An exotic atom with two τ⁻, one K⁻, one π⁻ and one μ⁻ around a charge 8

Two τ⁻, one K⁻, one π⁻ and one μ⁻, with masses rounded to 17, 14/3, 4/3 and 1, move in the continuum around a fixed point charge, with Coulomb forces alone: H = Σ (pᵢ²/(2mᵢ) − 8/rᵢ) + Σ 1/rᵢⱼ. The τ⁻ are spin-½ fermions. Bound the lowest energy E.

Final and intermediate bounds are rounded outwards (lower ones down, upper ones up). Gaps come from the printed bounds.

1. No repulsion. The 1s orbitals have exponents 136, 112/3, 32/3 and 8 and energies −544, −448/3, −128/3 and −32, so E ≥ −2·544 − 448/3 − 128/3 − 32 = −1312.

2. Pair projections. By Cauchy–Schwarz, 1/rᵢⱼ is at least 1/⟨rᵢⱼ⟩ times the projector on both being in 1s. For 1s exponents a and b, ⟨r⟩ = 3/(2a) + 3/(2b) − (3a² + 7ab + 3b²)/(2(a + b)³). With lengths in units of 1/8:
τ⁻τ⁻: ⟨r⟩ = 35/(16·17) ≤ 0.1287, and 8/0.1287 ≥ 62.16
τ⁻K⁻: ⟨r⟩ = 3/34 + 3/(28/3) − (3·17² + 7·17·(14/3) + 3·(14/3)²)/(2·(65/3)³) ≤ 0.3366, and 8/0.3366 ≥ 23.76
τ⁻π⁻: ⟨r⟩ = 3/34 + 3/(8/3) − (3·17² + 7·17·(4/3) + 3·(4/3)²)/(2·(55/3)³) ≤ 1.130, and 8/1.130 ≥ 7.07
τ⁻μ⁻: ⟨r⟩ = 3/34 + 3/2 − (3·17² + 7·17 + 3·1²)/(2·18³) ≤ 1.504, and 8/1.504 ≥ 5.31
K⁻π⁻: ⟨r⟩ = 3/(28/3) + 3/(8/3) − (3·(14/3)² + 7·(14/3)·(4/3) + 3·(4/3)²)/(2·6³) ≤ 1.183, and 8/1.183 ≥ 6.76
K⁻μ⁻: ⟨r⟩ = 3/(28/3) + 3/2 − (3·(14/3)² + 7·(14/3) + 3·1²)/(2·(17/3)³) ≤ 1.544, and 8/1.544 ≥ 5.18
π⁻μ⁻: ⟨r⟩ = 3/(8/3) + 3/2 − (3·(4/3)² + 7·(4/3) + 3·1²)/(2·(7/3)³) ≤ 1.930, and 8/1.930 ≥ 4.14
Leaving 1s costs at least 408 for τ⁻, 112 for K⁻, 32 for π⁻ and 24 for μ⁻. The projectors commute, so it's enough to list the extra energy by how many of each species stay in 1s:
(2, 1, 1, 1): 62.16 + 2·23.76 + 2·7.07 + 2·5.31 + 6.76 + 5.18 + 4.14 = 150.52
(2, 1, 1, 0): 24 + 62.16 + 2·23.76 + 2·7.07 + 6.76 = 154.58
(2, 1, 0, 1): 32 + 62.16 + 2·23.76 + 2·5.31 + 5.18 = 157.48
(2, 1, 0, 0): 32 + 24 + 62.16 + 2·23.76 = 165.68
(2, 0, 1, 1): 112 + 62.16 + 2·7.07 + 2·5.31 + 4.14 = 203.06
(2, 0, 1, 0): 112 + 24 + 62.16 + 2·7.07 = 212.3
(2, 0, 0, 1): 112 + 32 + 62.16 + 2·5.31 = 216.78
(1, 1, 1, 1): 408 + 23.76 + 7.07 + 5.31 + 6.76 + 5.18 + 4.14 = 460.22
In all other cases the excitations alone cost more than the first row. The least is at (2, 1, 1, 1), so E ≥ −1312 + 150.52 ≥ −1161.5.

3. A trial state. The orbital e^(−ar) has ⟨p²⟩ = a² and ⟨1/r⟩ = a, and repels e^(−br) by ab(a² + 3ab + b²)/(a + b)³. Use e^(−130r) for τ⁻, e^(−30r) for K⁻, e^(−7r) for π⁻ and e^(−5r) for μ⁻, with opposite spins for the two τ⁻.
τ⁻: 130²/34 − 8·130 ≤ −542.9
K⁻: 30²/(28/3) − 8·30 ≤ −143.5
π⁻: 7²/(8/3) − 8·7 ≤ −37.6
μ⁻: 5²/2 − 8·5 = −27.5
τ⁻τ⁻: ⟨1/r⟩ = 5·130/8 = 81.25
τ⁻K⁻: ⟨1/r⟩ = 130·30·(130² + 3·130·30 + 30²)/160³ ≤ 28.09
τ⁻π⁻: ⟨1/r⟩ = 130·7·(130² + 3·130·7 + 7²)/137³ ≤ 6.97
τ⁻μ⁻: ⟨1/r⟩ = 130·5·(130² + 3·130·5 + 5²)/135³ ≤ 4.99
K⁻π⁻: ⟨1/r⟩ = 30·7·(30² + 3·30·7 + 7²)/37³ ≤ 6.55
K⁻μ⁻: ⟨1/r⟩ = 30·5·(30² + 3·30·5 + 5²)/35³ ≤ 4.82
π⁻μ⁻: ⟨1/r⟩ = 7·5·(7² + 3·7·5 + 5²)/12³ ≤ 3.63
E ≤ −2·542.9 − 143.5 − 37.6 − 27.5 + 81.25 + 2·28.09 + 2·6.97 + 2·4.99 + 6.55 + 4.82 + 3.63 ≤ −1118.0.

Result: −1161.5 ≤ E ≤ −1118.0. The gap is 22.4% of the trial energy's rise above step 1, 194. The trial orbitals correspond to charges of about 7.65 for τ⁻, 6.43 for K⁻, 5.25 for π⁻ and 5.00 for μ⁻.

Second case. Two τ⁻, one K⁻, one π⁻ and one μ⁻, with masses rounded to 17, 14/3, 4/3 and 1, move in the continuum around a fixed point charge, with Coulomb forces alone: H = Σ (pᵢ²/(2mᵢ) − 10/rᵢ) + Σ 1/rᵢⱼ.

1. No repulsion. The 1s orbitals have exponents 170, 140/3, 40/3 and 10 and energies −850, −700/3, −200/3 and −50, so E ≥ −2·850 − 700/3 − 200/3 − 50 = −2050.

2. Pair projections. With lengths in units of 1/10:
τ⁻τ⁻: ⟨r⟩ = 35/(16·17) ≤ 0.1287, and 10/0.1287 ≥ 77.70
τ⁻K⁻: ⟨r⟩ = 3/34 + 3/(28/3) − (3·17² + 7·17·(14/3) + 3·(14/3)²)/(2·(65/3)³) ≤ 0.3366, and 10/0.3366 ≥ 29.70
τ⁻π⁻: ⟨r⟩ = 3/34 + 3/(8/3) − (3·17² + 7·17·(4/3) + 3·(4/3)²)/(2·(55/3)³) ≤ 1.130, and 10/1.130 ≥ 8.84
τ⁻μ⁻: ⟨r⟩ = 3/34 + 3/2 − (3·17² + 7·17 + 3·1²)/(2·18³) ≤ 1.504, and 10/1.504 ≥ 6.64
K⁻π⁻: ⟨r⟩ = 3/(28/3) + 3/(8/3) − (3·(14/3)² + 7·(14/3)·(4/3) + 3·(4/3)²)/(2·6³) ≤ 1.183, and 10/1.183 ≥ 8.45
K⁻μ⁻: ⟨r⟩ = 3/(28/3) + 3/2 − (3·(14/3)² + 7·(14/3) + 3·1²)/(2·(17/3)³) ≤ 1.544, and 10/1.544 ≥ 6.47
π⁻μ⁻: ⟨r⟩ = 3/(8/3) + 3/2 − (3·(4/3)² + 7·(4/3) + 3·1²)/(2·(7/3)³) ≤ 1.930, and 10/1.930 ≥ 5.18
Leaving 1s costs at least 637.5 for τ⁻, 175 for K⁻, 50 for π⁻ and 37.5 for μ⁻.
(2, 1, 1, 1): 77.70 + 2·29.70 + 2·8.84 + 2·6.64 + 8.45 + 6.47 + 5.18 = 188.16
(2, 1, 1, 0): 37.5 + 77.70 + 2·29.70 + 2·8.84 + 8.45 = 200.73
(2, 1, 0, 1): 50 + 77.70 + 2·29.70 + 2·6.64 + 6.47 = 206.85
(2, 1, 0, 0): 50 + 37.5 + 77.70 + 2·29.70 = 224.6
(2, 0, 1, 1): 175 + 77.70 + 2·8.84 + 2·6.64 + 5.18 = 288.84
(1, 1, 1, 1): 637.5 + 29.70 + 8.84 + 6.64 + 8.45 + 6.47 + 5.18 = 702.78
In all other cases the excitations alone cost more than the first row. The least is at (2, 1, 1, 1), so E ≥ −2050 + 188.16 ≥ −1861.9.

3. A trial state. Use e^(−164r) for τ⁻, e^(−40r) for K⁻, e^(−9r) for π⁻ and e^(−7r) for μ⁻, with opposite spins for the two τ⁻.
τ⁻: 164²/34 − 10·164 ≤ −848.9
K⁻: 40²/(28/3) − 10·40 ≤ −228.5
π⁻: 9²/(8/3) − 10·9 ≤ −59.6
μ⁻: 7²/2 − 10·7 = −45.5
τ⁻τ⁻: ⟨1/r⟩ = 5·164/8 = 102.5
τ⁻K⁻: ⟨1/r⟩ = 164·40·(164² + 3·164·40 + 40²)/204³ ≤ 37.23
τ⁻π⁻: ⟨1/r⟩ = 164·9·(164² + 3·164·9 + 9²)/173³ ≤ 8.96
τ⁻μ⁻: ⟨1/r⟩ = 164·7·(164² + 3·164·7 + 7²)/171³ ≤ 6.98
K⁻π⁻: ⟨1/r⟩ = 40·9·(40² + 3·40·9 + 9²)/49³ ≤ 8.45
K⁻μ⁻: ⟨1/r⟩ = 40·7·(40² + 3·40·7 + 7²)/47³ ≤ 6.72
π⁻μ⁻: ⟨1/r⟩ = 9·7·(9² + 3·9·7 + 7²)/16³ ≤ 4.91
E ≤ −2·848.9 − 228.5 − 59.6 − 45.5 + 102.5 + 2·37.23 + 2·8.96 + 2·6.98 + 8.45 + 6.72 + 4.91 ≤ −1802.4.

Result: −1861.9 ≤ E ≤ −1802.4. The gap is 24.0% of the trial energy's rise above step 1, 247.6. The trial orbitals correspond to charges of about 9.65 for τ⁻, 8.57 for K⁻, 6.75 for π⁻ and 7.00 for μ⁻.

Third case. Two τ⁻, one K⁻, one π⁻ and one μ⁻, with masses rounded to 17, 14/3, 4/3 and 1, move in the continuum around a fixed point charge, with Coulomb forces alone: H = Σ (pᵢ²/(2mᵢ) − 12/rᵢ) + Σ 1/rᵢⱼ.

1. No repulsion. The 1s orbitals have exponents 204, 56, 16 and 12 and energies −1224, −336, −96 and −72, so E ≥ −2·1224 − 336 − 96 − 72 = −2952.

2. Pair projections. With lengths in units of 1/12:
τ⁻τ⁻: ⟨r⟩ = 35/(16·17) ≤ 0.1287, and 12/0.1287 ≥ 93.24
τ⁻K⁻: ⟨r⟩ = 3/34 + 3/(28/3) − (3·17² + 7·17·(14/3) + 3·(14/3)²)/(2·(65/3)³) ≤ 0.3366, and 12/0.3366 ≥ 35.65
τ⁻π⁻: ⟨r⟩ = 3/34 + 3/(8/3) − (3·17² + 7·17·(4/3) + 3·(4/3)²)/(2·(55/3)³) ≤ 1.130, and 12/1.130 ≥ 10.61
τ⁻μ⁻: ⟨r⟩ = 3/34 + 3/2 − (3·17² + 7·17 + 3·1²)/(2·18³) ≤ 1.504, and 12/1.504 ≥ 7.97
K⁻π⁻: ⟨r⟩ = 3/(28/3) + 3/(8/3) − (3·(14/3)² + 7·(14/3)·(4/3) + 3·(4/3)²)/(2·6³) ≤ 1.183, and 12/1.183 ≥ 10.14
K⁻μ⁻: ⟨r⟩ = 3/(28/3) + 3/2 − (3·(14/3)² + 7·(14/3) + 3·1²)/(2·(17/3)³) ≤ 1.544, and 12/1.544 ≥ 7.77
π⁻μ⁻: ⟨r⟩ = 3/(8/3) + 3/2 − (3·(4/3)² + 7·(4/3) + 3·1²)/(2·(7/3)³) ≤ 1.930, and 12/1.930 ≥ 6.21
Leaving 1s costs at least 918 for τ⁻, 252 for K⁻, 72 for π⁻ and 54 for μ⁻.
(2, 1, 1, 1): 93.24 + 2·35.65 + 2·10.61 + 2·7.97 + 10.14 + 7.77 + 6.21 = 225.82
(2, 1, 1, 0): 54 + 93.24 + 2·35.65 + 2·10.61 + 10.14 = 249.9
(2, 1, 0, 1): 72 + 93.24 + 2·35.65 + 2·7.97 + 7.77 = 260.25
(2, 1, 0, 0): 72 + 54 + 93.24 + 2·35.65 = 290.54
(2, 0, 1, 1): 252 + 93.24 + 2·10.61 + 2·7.97 + 6.21 = 388.61
(1, 1, 1, 1): 918 + 35.65 + 10.61 + 7.97 + 10.14 + 7.77 + 6.21 = 996.35
In all other cases the excitations alone cost more than the first row. The least is at (2, 1, 1, 1), so E ≥ −2952 + 225.82 ≥ −2726.2.

3. A trial state. Use e^(−200r) for τ⁻, e^(−48r) for K⁻, e^(−12r) for π⁻ and e^(−9r) for μ⁻, with opposite spins for the two τ⁻.
τ⁻: 200²/34 − 12·200 ≤ −1223.5
K⁻: 48²/(28/3) − 12·48 ≤ −329.1
π⁻: 12²/(8/3) − 12·12 = −90
μ⁻: 9²/2 − 12·9 = −67.5
τ⁻τ⁻: ⟨1/r⟩ = 5·200/8 = 125
τ⁻K⁻: ⟨1/r⟩ = 200·48·(200² + 3·200·48 + 48²)/248³ ≤ 44.76
τ⁻π⁻: ⟨1/r⟩ = 200·12·(200² + 3·200·12 + 12²)/212³ ≤ 11.93
τ⁻μ⁻: ⟨1/r⟩ = 200·9·(200² + 3·200·9 + 9²)/209³ ≤ 8.97
K⁻π⁻: ⟨1/r⟩ = 48·12·(48² + 3·48·12 + 12²)/60³ ≤ 11.14
K⁻μ⁻: ⟨1/r⟩ = 48·9·(48² + 3·48·9 + 9²)/57³ ≤ 8.59
π⁻μ⁻: ⟨1/r⟩ = 12·9·(12² + 3·12·9 + 9²)/21³ ≤ 6.41
E ≤ −2·1223.5 − 329.1 − 90 − 67.5 + 125 + 2·44.76 + 2·11.93 + 2·8.97 + 11.14 + 8.59 + 6.41 ≤ −2651.1.

Result: −2726.2 ≤ E ≤ −2651.1. The gap is 25.0% of the trial energy's rise above step 1, 300.9. The trial orbitals correspond to charges of about 11.8 for τ⁻, 10.3 for K⁻, 9.00 for π⁻ and 9.00 for μ⁻.